Ground-state conditions that use the Hamiltonian: one N–H σ bond and one N–O σ bond of the molecule CH₅NO₂ (SMILES CONO) with its O2–N bond stretched to 2.20 Å

The molecule CH₅NO₂ (SMILES CONO, with its heavy atoms numbered from the left), with its O2–N bond stretched from 1.42 to 2.20 Å. Bond lengths in Å: N–O4 1.42; N–H8 1.02. We keep 4 electrons in 4 localized RHF/6-31G orbitals, and freeze the other 30. Filled in the mean field: 1 = σ(N–O4), 2 = σ(N–H8). Empty: 3 = σ*(N–O4), 4 = σ*(N–H8).

H = Σ h_pq E_pq + ½ Σ (pq|rs)(E_pq E_rs − δ_qr E_ps), where E_pq = a_p†a_q + b_p†b_q, and a and b annihilate up and down electrons. Our bounds are for this finite model, defined by these rounded integrals, with h_pq = h_qp, (pq|rs) = (qp|rs) = (rs|pq) and all others zero. All energies are in millihartree.
h11 = −2572, h22 = −2628, h33 = −1776, h44 = −1495, h12 = −223, h13 = −191, h14 = −29, h23 = −81, h24 = −252, h34 = −35
(11|11) = 742, (11|22) = 461, (11|33) = 692, (11|44) = 412, (22|22) = 791, (22|33) = 504, (22|44) = 681, (33|33) = 701, (33|44) = 449, (44|44) = 658
(12|12) = 23, (13|13) = 208, (14|14) = 15, (23|23) = 32, (24|24) = 170, (34|34) = 21
(11|12) = 41, (11|13) = −44, (11|14) = −6, (11|23) = 41, (11|24) = 99, (11|34) = 13, (22|12) = 13, (22|13) = 130, (22|14) = 26, (22|23) = 8, (22|24) = 67, (33|12) = 29, (33|13) = 1, (33|14) = −9, (33|23) = 28, (33|24) = 124, (33|34) = 2, (44|12) = 2, (44|13) = 110, (44|14) = 24, (44|23) = 1, (44|34) = −4
(12|13) = 8, (12|14) = 11, (12|23) = 25, (12|24) = 17, (12|34) = 16, (13|14) = 8, (13|23) = −2, (13|24) = 57, (13|34) = −14, (14|23) = 14, (14|24) = −12, (14|34) = 15, (23|24) = 5, (23|34) = 22, (24|34) = −8

We want to raise a lower bound on the energy E of the lowest singlet by using that it is an eigenstate, and not just any state. The variational 2-RDM (two-electron reduced density matrix) lower bound, or bootstrap, is a semidefinite program. Its unknowns are the one- and two-body moments (expectation values), and it minimizes ⟨H⟩ under conditions that the true state meets. The moments that it finds, the minimizer, need not be those of any state. They can be taken real, and averaged over spin rotations. They obey the sum rules ⟨N⟩ = 4, ⟨E_pq N⟩ = 4⟨E_pq⟩ and ⟨S²⟩ = 0, with ⟨b_p†a_q S₊⟩ = 0 since S₊ = Σ a_p†b_p annihilates a singlet. The usual conditions are ⟨O†O⟩ ≥ 0 for every O that removes two electrons (the P condition), adds two (Q) or moves one (G), and each splits into a singlet and a triplet block by the spin of O. We first tried the removal, attachment and spin-flip conditions below on top of P, Q and G, with thresholds just under the exact ones, but together they closed under 1% of the gap. So, to give them more to do, we start with Q alone. At each step we try further conditions, going on to larger ones, up to a limit, if none gains much. We shortlist them by their results, and from that list keep the cheapest that gains at least nine tenths as much as the best.

For orbital 1, say, α1 = a1†a1, β1 = b1†b1, α1′ = 1 − α1, n1 = E11, m1 = 2 − n1, S1 is its spin, and z1, s1 and d1 project on zero, single and double occupation. A configuration lists the number of electrons in each orbital. The upper bound comes from a trial state, here the lowest singlet eigenvector, at −7114.136. Its main configurations, with their weights rounded down, are 2200 97.5%, 0220 1.4%, 2002 0.74%, 1111 0.17%, 1102 0.03%, 1120 0.02%. Numbers are computed in floating point unless they are called proved. Proved bounds are rounded outwards. Unproved energies and gains can be off by 1 in their last digit, as we round them so that they add up. Working uses the printed numbers, an expectation value given without working uses the unrounded moments, and a 0 may be a small number rounded.

If O takes the state into sectors whose energies are all at least E + Δ, then ⟨O†[H, O]⟩ ≥ Δ⟨O†O⟩. With O a combination of single annihilators (removal) or creators (attachment), this is a matrix condition on the two-body moments, as in the extended Koopmans theorem. For spin flips, O is a combination of the a_p†b_q, and we add the same inequality for O†, which cancels the three-body terms.

We need proved thresholds Δ. The trial state proves E ≤ −7114.135, and P, Q and G prove these bounds on the neighbouring sectors, all rounded outwards.
Removing an electron gives a doublet, at least −6345.459. So removal energies are at least −6345.459 − (−7114.135) ≥ 768.
Adding an electron gives a doublet, at least −6742.131. So attachment energies are at least −6742.131 − (−7114.135) ≥ 372.
Flipping a spin gives a triplet, at least −6663.185. So spin-flip energies are at least −6663.185 − (−7114.135) ≥ 450.

Step 1. Q alone gives −7585.698, which leaves a gap of 471.562. We show a few of the moments, rounded, in units of 10⁻³. We mostly pick ones that differ a lot from the trial state's, or that a test below depends on.
moment | meaning | trial state | minimizer
d3 | σ*(N–O4) doubly occupied | 15 | −950
d4 | σ*(N–H8) doubly occupied | 8 | −959
n3n4 | electrons in σ*(N–O4) times electrons in σ*(N–H8) | 2 | 1948
S1·S4 | spin correlation of σ(N–O4) and σ*(N–H8) | 0 | −23
S3·S4 | spin correlation of σ*(N–O4) and σ*(N–H8) | −1 | −1441
E31 | an electron from σ(N–O4) to σ*(N–O4) | 13 | 229
E42 | an electron from σ(N–H8) to σ*(N–H8) | −15 | 188
Against the trial state, the minimizer changes the terms of H that move no electrons by −385.06. Among the others, it saves most on moving an electron from σ(N–H8) to σ*(N–H8) (−58.24), then an electron from σ(N–O4) to σ*(N–O4) (−53.59), then two electrons from σ(N–O4) and σ(N–H8) to σ*(N–O4) and σ*(N–H8) (−44.69).

The largest Δ at which each condition holds in the trial state is 787 for removal, 395 for attachment and 571 for spin flips, and in the minimizer 643, 590 and −22. That leaves out the eigenvectors of the right-hand side's matrix with eigenvalues under 0.0001.

At each step we search separately for broken removal, attachment and spin-flip inequalities, and reserve up to two numbered tests for them in this step, and up to one in each later step, even if other kinds of test promise more. To find the other numbered tests, we scan thousands of simple inequalities at the minimizer, and pick a few that it breaks, favouring short ones with a large estimated gain.

(1) This tests the energy of flipping a spin in σ*(N–H8), with O = a4†b4. We write out the commutator's largest terms, with the moments as plain numbers, and add the others last.
⟨[O†, [H, O]]⟩ = ⟨56 S3·S4 − 124 E42n3 − 57 E31E42 − 40 E41E34 + 99 E42m1 − 20 E31n4 − 57 E42E13 + …⟩ = 56(−1.4412) − 124(−0.2515) − 57(−0.4665) − 40(−0.2243) + 99(−0.0592) − 20(−0.2757) − 57(0.0797) + 9.14 ≈ −9.71
⟨O†O + OO†⟩ = ⟨n4 − 2 d4⟩ = 1.9549
With Δ = 450, ⟨[O†, [H, O]]⟩ − Δ⟨O†O + OO†⟩ = −9.71 − 450(1.9549) = −889.415, which is impossible. The trial state gives 2.42.

(2) This tests the energy of removing an electron from σ(N–O4), σ(N–H8) and σ*(N–O4), with O = 2 b1 − 2 b2 + b3.
⟨O†[H, O]⟩ = ⟨6126 − 316.75 n3n4 − 647 d3 − 1731.5 E31n3 − 1132 E31n4 − 1125 E42 − 450.5 E31E42 + …⟩ = 6126 − 316.75(1.9476) − 647(−0.9505) − 1731.5(0.2249) − 1132(−0.2757) − 1125(0.1881) − 450.5(−0.4665) + (−176.96) = 5868.335
⟨O†O⟩ = ⟨8 − 2 m1 − 2 m2 + ½ n3 − 4 E21 + 2 E31 − 2 E32⟩ = 8.4154
With Δ = 768, ⟨O†[H, O]⟩ − Δ⟨O†O⟩ = 5868.335 − 768(8.4154) ≈ −594.69, which is impossible. The trial state gives 188.61. Mixing in 594.69/783.3 ≈ 76% of the trial state would repair it, so alone it can close at most that much of the gap.

(3) X = α3 + β3 − α4 takes integer values, so X(X − 1) ≥ 0.
⟨½X(X − 1)⟩ = ⟨α4 + α3β3 − α3α4 − β3α4⟩ = 18 + (−950) − 7 − 967 = −1906, which is impossible. The trial state gives 22.5.

A condition's cost is its number of Lagrange multipliers: one for an equation or inequality, and r(r + 1)/2 for each spin block with r rows, which makes 424 for P, Q and G. Its least eigenvalue is that of its matrix at the current minimizer, in the moments' units, with a row for each distinct product of operators. Its gain is the rise in the bound when we add it and solve again.
condition | cost | least eigenvalue | gain
(2) alone | 1 | – | 15.086
(1) alone | 1 | – | 314.110
removal energies ≥ 768 | 10 | – | 38.147
attachment energies ≥ 372 | 10 | – | 0.000
(3) for every choice of orbitals | 12 | – | 331.430
triplet P | 21 | 0 | 0.000
singlet P | 55 | −983 | 423.825
singlet G | 136 | −1983 | 464.950
triplet G | 136 | −992 | 425.758
spin-flip energies ≥ 450 | 136 | – | 399.543
We keep singlet P, and the gap falls to 47.737.

Step 2.
moment | meaning | trial state | minimizer
m1n4 | holes in σ(N–O4) times electrons in σ*(N–H8) | 3 | 93
m2n3 | holes in σ(N–H8) times electrons in σ*(N–O4) | 4 | 93
E42² | a pair from σ(N–H8) to σ*(N–H8) | −173 | −334
E31E42 | electrons from σ(N–O4) to σ*(N–O4) and from σ(N–H8) to σ*(N–H8) | −73 | −558
E41E32 | electrons from σ(N–O4) to σ*(N–H8) and from σ(N–H8) to σ*(N–O4) | 4 | 344
With K = n3 + n4 electrons excited, ⟨K(K − 1)⟩/⟨K⟩ would be 1 for double excitations alone. It is 1.02 in the trial state and 2.97 in the minimizer, whose excitations come in larger bunches.

(4) This tests the energy of flipping a spin in σ(N–O4), σ(N–H8), σ*(N–O4) and σ*(N–H8), with O = a1†b2 + a3†b4.
⟨[O†, [H, O]]⟩ = ⟨−165 E31² + (292/3) E31E42 − 127 E42² − (292/3) E41E32 − 216 m1n4 + 178.25 m2n4 + 170.25 m1n3 + …⟩ = −165(−0.334) + (292/3)(−0.5585) − 127(−0.3338) − (292/3)(0.3437) − 216(0.0926) + 178.25(0.0927) + 170.25(0.0926) + (−16) ≈ 5.98
⟨O†O + OO†⟩ = ⟨½ m1 + ½ m2 + ½ n3 + ½ n4 − ½ m1m2 − ½ n3n4 + ⅔ S1·S2 + ⅔ S3·S4 − ⅔ E12E43 − (4/3) E42E13⟩ = 0.0236
With Δ = 450, ⟨[O†, [H, O]]⟩ − Δ⟨O†O + OO†⟩ = 5.98 − 450(0.0236) = −4.64, which is impossible. The trial state gives 45.06. So alone it can close at most 4.64/49.7 ≈ 9% of the gap.

Erdahl's T1 condition is ⟨O†O + OO†⟩ ≥ 0 for any sum O of products of three annihilators. The three-body terms cancel.
(5) This tests the amplitude for moving two electrons from σ(N–O4) and σ(N–H8) to σ*(N–O4) and σ*(N–H8) with the T1 operators u = a2a3b4, v = a2b3a4 and w = a1a2b2, writing (u,v) for ⟨u†v + vu†⟩.
(u,u) = ⟨α2α3β4 + α2′α3′β4′⟩ = ⟨α2′ − α2′α3 − α2′β4 + α3β4⟩ = 23 − 23 − 23 + 18 = −5, which is already impossible
(v,v) = ⟨α2β3α4 + α2′β3′α4′⟩ = ⟨α2′ − α2′β3 − α2′α4 + β3α4⟩ = 23 − 23 − 23 + 18 = −5, which is already impossible
(w,w) = ⟨α1α2β2 + α1′α2′β2′⟩ = ⟨1 − α1′ − α2′ − β2′ + α1′α2′ + α1′β2′ + α2′β2′⟩ = 1000 − 23 − 23 − 23 + 23 + 18 + 29 = 1001
(u,v) = ⟨−a3†b4†b3a4⟩ = 6
(u,w) = ⟨−a3†b4†b2a1⟩ = 129
(v,w) = ⟨a4†b3†b2a1⟩ = 21
For O = 11u + 6v − w, (O,O) = 121(−5) + 36(−5) + 1001 + 132(6) − 22(129) − 12(21) = −2082, which is impossible. The trial state gives 669. So alone it can close at most 2082/2751 ≈ 76% of the gap.

We can ask that a few orbitals have a positive reduced density matrix, with only the electron numbers and spins that the other orbitals can complete. Its higher moments are new unknowns, shared with any other condition on those orbitals. The stability condition is ⟨[O†, [H, O]]⟩ ≥ 0 for every combination O of the E_pq, which keeps N and S and so can't lower the energy. A density matrix has a row for each allowed state. Higher moments are chosen to make the least eigenvalue as large as possible, even where kept conditions share them.
To search for good orbitals for a type of condition, we estimate the gains of many choices, solve with up to three of the most promising, and list the best. Other candidates may just take the orbitals of a numbered test. In all we solve with 13 conditions, and list 11.
condition | cost | least eigenvalue | gain
(5) alone | 1 | – | 22.050
(4) alone | 1 | – | 0.779
(5) with any coefficients | 6 | −22 | 26.180
removal energies ≥ 768 | 10 | – | 0.172
attachment energies ≥ 372 | 10 | – | 0.000
density matrix of {2,4} | 15 | −1.4 | 1.476
triplet P | 21 | 0 | 0.000
singlet G | 136 | −153 | 43.740
stability condition | 136 | – | 0.000
triplet G | 136 | −13 | 1.970
spin-flip energies ≥ 450 | 136 | – | 1.515
The last addition has cut the gain of removal energies ≥ 768 from 38.147 to 0.172. We keep singlet G, and the gap falls to 3.997.

Step 3. The unit is now 10⁻⁴.
moment | meaning | trial state | minimizer
z2 | σ(N–H8) empty | 78 | 102
m1n4 | holes in σ(N–O4) times electrons in σ*(N–H8) | 32 | 279
m2n3 | holes in σ(N–H8) times electrons in σ*(N–O4) | 36 | 283
E42² | a pair from σ(N–H8) to σ*(N–H8) | −1731 | −1980
E41E32 | electrons from σ(N–O4) to σ*(N–H8) and from σ(N–H8) to σ*(N–O4) | 44 | −1005
⟨K(K − 1)⟩/⟨K⟩ is 1.97, against 1.02 in the trial state.

(6) This tests the energy of flipping a spin in σ(N–O4) and σ(N–H8), with O = a1†b1 + a2†b2.
⟨[O†, [H, O]]⟩ = ⟨(172/3) E41E32 − (172/3) E31E42 − 152 E42E13 − 76 E12E43 + (1664/3) S1·S3 + (1360/3) S2·S4 + (256/3) S2·S3 + …⟩ = (172/3)(−0.1005) − (172/3)(−0.0681) − 152(0.0146) − 76(−0.0121) + (1664/3)(−0.0016) + (1360/3)(−0.0016) + (256/3)(0.0028) + 0.75 ≈ −3.78
⟨O†O + OO†⟩ = ⟨m1 + m2 − 2 z1 − 2 z2 + (8/3) S1·S2⟩ = −0.0031
With Δ = 450, ⟨[O†, [H, O]]⟩ − Δ⟨O†O + OO†⟩ = −3.78 − 450(−0.0031) = −2.385, which is impossible. The trial state gives 1.9. So alone it can close at most 2.385/4.285 ≈ 56% of the gap.

(7) The spin of σ(N–H8) can't pair fully with σ(N–O4) and σ*(N–H8) at once. They have spin j ≤ 1, and its product with a spin ½ is at least −(j + 1)/2. So S2·(S1 + S4) ≥ −s2.
⟨s2 + S1·S2 + S2·S4⟩ = 5 + (−16) + (−16) = −27, which is impossible. The trial state gives 2.1.

condition | cost | least eigenvalue | gain
(6) alone | 1 | – | 0.234
(7) alone | 1 | – | 0.721
attachment energies ≥ 372 | 10 | – | 0.000
removal energies ≥ 768 | 10 | – | 0.000
(7) for every choice of orbitals | 12 | – | 0.764
triplet P | 21 | 0 | 0.000
spin-flip energies ≥ 450 | 136 | – | 0.259
triplet G | 136 | −110 | 2.833
The last addition has raised the gain of triplet G from 1.970 to 2.833. We keep triplet G, and the gap falls to 1.164.

Step 4.
moment | meaning | trial state | minimizer
d3 | σ*(N–O4) doubly occupied | 148 | 155
m1m2 | holes in σ(N–O4) times holes in σ(N–H8) | 29 | 68
n3n4 | electrons in σ*(N–O4) times electrons in σ*(N–H8) | 23 | 64
E12E43 | electrons from σ(N–H8) to σ(N–O4) and from σ*(N–O4) to σ*(N–H8) | −139 | −188
E41E32 | electrons from σ(N–O4) to σ*(N–H8) and from σ(N–H8) to σ*(N–O4) | 44 | −132
Against the trial state, the minimizer changes the terms of H that move no electrons by +1.34. Among the others, it saves most on moving two electrons from σ(N–O4) and σ(N–H8) to σ*(N–O4) and σ*(N–H8) (−0.95), then a pair from σ(N–H8) to σ*(N–H8) (−0.82), then a pair from σ(N–O4) to σ*(N–O4) (−0.76).
⟨K(K − 1)⟩/⟨K⟩ is 1.19, against 1.02 in the trial state.

T2 is like T1, but for products of a creator followed by two annihilators.
(8) This tests the amplitude for moving two electrons from σ(N–H8) and σ*(N–O4) to σ(N–O4) and σ*(N–H8) with the T2 operators u = b3†a1a3, v = b3†a2a4 and w = b4†a2a3.
(u,u) = ⟨α1α3β3′ + α1′α3′β3⟩ = ⟨α3 − α1′α3 + α1′β3 − α3β3⟩ = 161 − 158 + 152 − 155 = 0
(v,v) = ⟨α2β3′α4 + α2′β3α4′⟩ = ⟨α4 + α2′β3 − α2′α4 − β3α4⟩ = 93 + 21 − 91 − 18 = 5
(w,w) = ⟨α2α3β4′ + α2′α3′β4⟩ = ⟨α3 − α2′α3 + α2′β4 − α3β4⟩ = 161 − 17 + 85 − 18 = 211
(u,v) = ⟨a2†a4†a3a1⟩ = −1
(u,w) = ⟨−a1†b4†b3a2⟩ = 36
(v,w) = ⟨−a4†b4†b3a3⟩ = −13
For O = 6u − v − w, (O,O) = 36(0) + 5 + 211 − 12(−1) − 12(36) + 2(−13) = −230, which is impossible. The trial state gives 34.

(9) The spin of σ(N–H8) can couple to σ*(N–O4) only while that holds one electron, and S2·S3 is −¾ in a singlet and ¼ in a triplet. So S2·S3 ≤ ¼ s3.
⟨¼ s3 − S2·S3⟩ = ¼(12) − 7 = −4, which is impossible. The trial state gives 0.6.

condition | cost | least eigenvalue | gain
(8) alone | 1 | – | 0.326
(8) with any coefficients | 6 | −6.2 | 0.475
attachment energies ≥ 372 | 10 | – | 0.000
removal energies ≥ 768 | 10 | – | 0.000
(9) for every choice of orbitals | 12 | – | 0.105
(7) for every choice of orbitals | 12 | – | 0.105
density matrix of {2,3} | 15 | −2.3 | 0.125
triplet P | 21 | 0 | 0.000
spin-flip energies ≥ 450 | 136 | – | 0.000
We keep (8) with any coefficients, and the gap falls to 0.689.

Step 5.
moment | meaning | trial state | minimizer
z1 | σ(N–O4) empty | 144 | 153
m2n3 | holes in σ(N–H8) times electrons in σ*(N–O4) | 36 | 71
n3n4 | electrons in σ*(N–O4) times electrons in σ*(N–H8) | 23 | 61
S1·S4 | spin correlation of σ(N–O4) and σ*(N–H8) | 4 | 9
E41E32 | electrons from σ(N–O4) to σ*(N–H8) and from σ(N–H8) to σ*(N–O4) | 44 | −54

(10) W = S1·S2 − 2 S1·S4 vanishes unless σ(N–O4) has an unpaired electron. If only orbital 2 has one too, W ≥ −¾, and if only 4 has, W ≥ −½. If both have, W is −¼ in the quartet and ¼ ± ½√7 in the doublets. So, rounding down, W ≥ −(9/8) s1.
⟨(9/8) s1 + S1·S2 − 2 S1·S4⟩ = (9/8)(18) + (−13) − 2(9) = −10.75, which is impossible. The trial state gives 6.6. So alone it can close at most 10.75/17.35 ≈ 62% of the gap.

Braces limit O to some orbitals. Three sets in braces give the orbitals for each of O's three factors. Doublet or quartet limits O to that spin.
We solve with 18 conditions, and list 10.
condition | cost | least eigenvalue | gain
(10) alone | 1 | – | 0.023
(8) alone | 1 | – | 0.000
attachment energies ≥ 372 | 10 | – | 0.000
removal energies ≥ 768 | 10 | – | 0.000
density matrix of {1,4} | 15 | −2.6 | 0.032
triplet P | 21 | 0 | 0.000
T1 on {1,2,3} | 37 | −5.1 | 0.258
T2 on {1,4} | 39 | −4.4 | 0.013
quartet T2 on {1,3,4}†{2,4}{3,4} | 45 | −5.2 | 0.119
spin-flip energies ≥ 450 | 136 | – | 0.000
We keep T1 on {1,2,3}, and the gap falls to 0.431.

How much does the threshold matter? The least spin-flip energy, from the sectors' lowest eigenvalues, is 570.1. We impose the spin-flip condition with several thresholds, valid or not.
Δ | bound at the start | with our other additions
350 | −7197.801 | −7114.567
450 | −7186.155 | −7114.567
575 | −7167.423 | −7114.289
620 | over 100 above the trial state | over 100 above the trial state
670 | over 100 above the trial state | over 100 above the trial state
From Δ = 620 on, a result lies above the trial state's −7114.136. So a threshold that is only guessed can give a false bound.

T2′ extends T2 by letting each of its two squares add its own single annihilators, on any of the same orbitals, to O.
Our five additions cost 370. Leaving out each addition in turn would lose 0.663, 31.762, 1.929, 0.435 and 0.258. For comparison, P, Q and G leave 1.164 alone, or 0.000 with all of T2′.

For the conditions that we kept, the Lagrange multipliers write H as a constant plus terms with nonnegative expectation values (a sum-of-squares certificate, too long to print). Rounding them and the trial state, checking in exact arithmetic and rounding the result outwards proves −7114.567 ≤ E ≤ −7114.135.
Evaluating the certificate in the trial state shows where the remaining gap is, rounded so as to add up: 0.041 in Q, 0.044 in singlet P, 0.204 in singlet G, 0.029 in triplet G, 0.064 in (8) with any coefficients and 0.049 in T1 on {1,2,3}.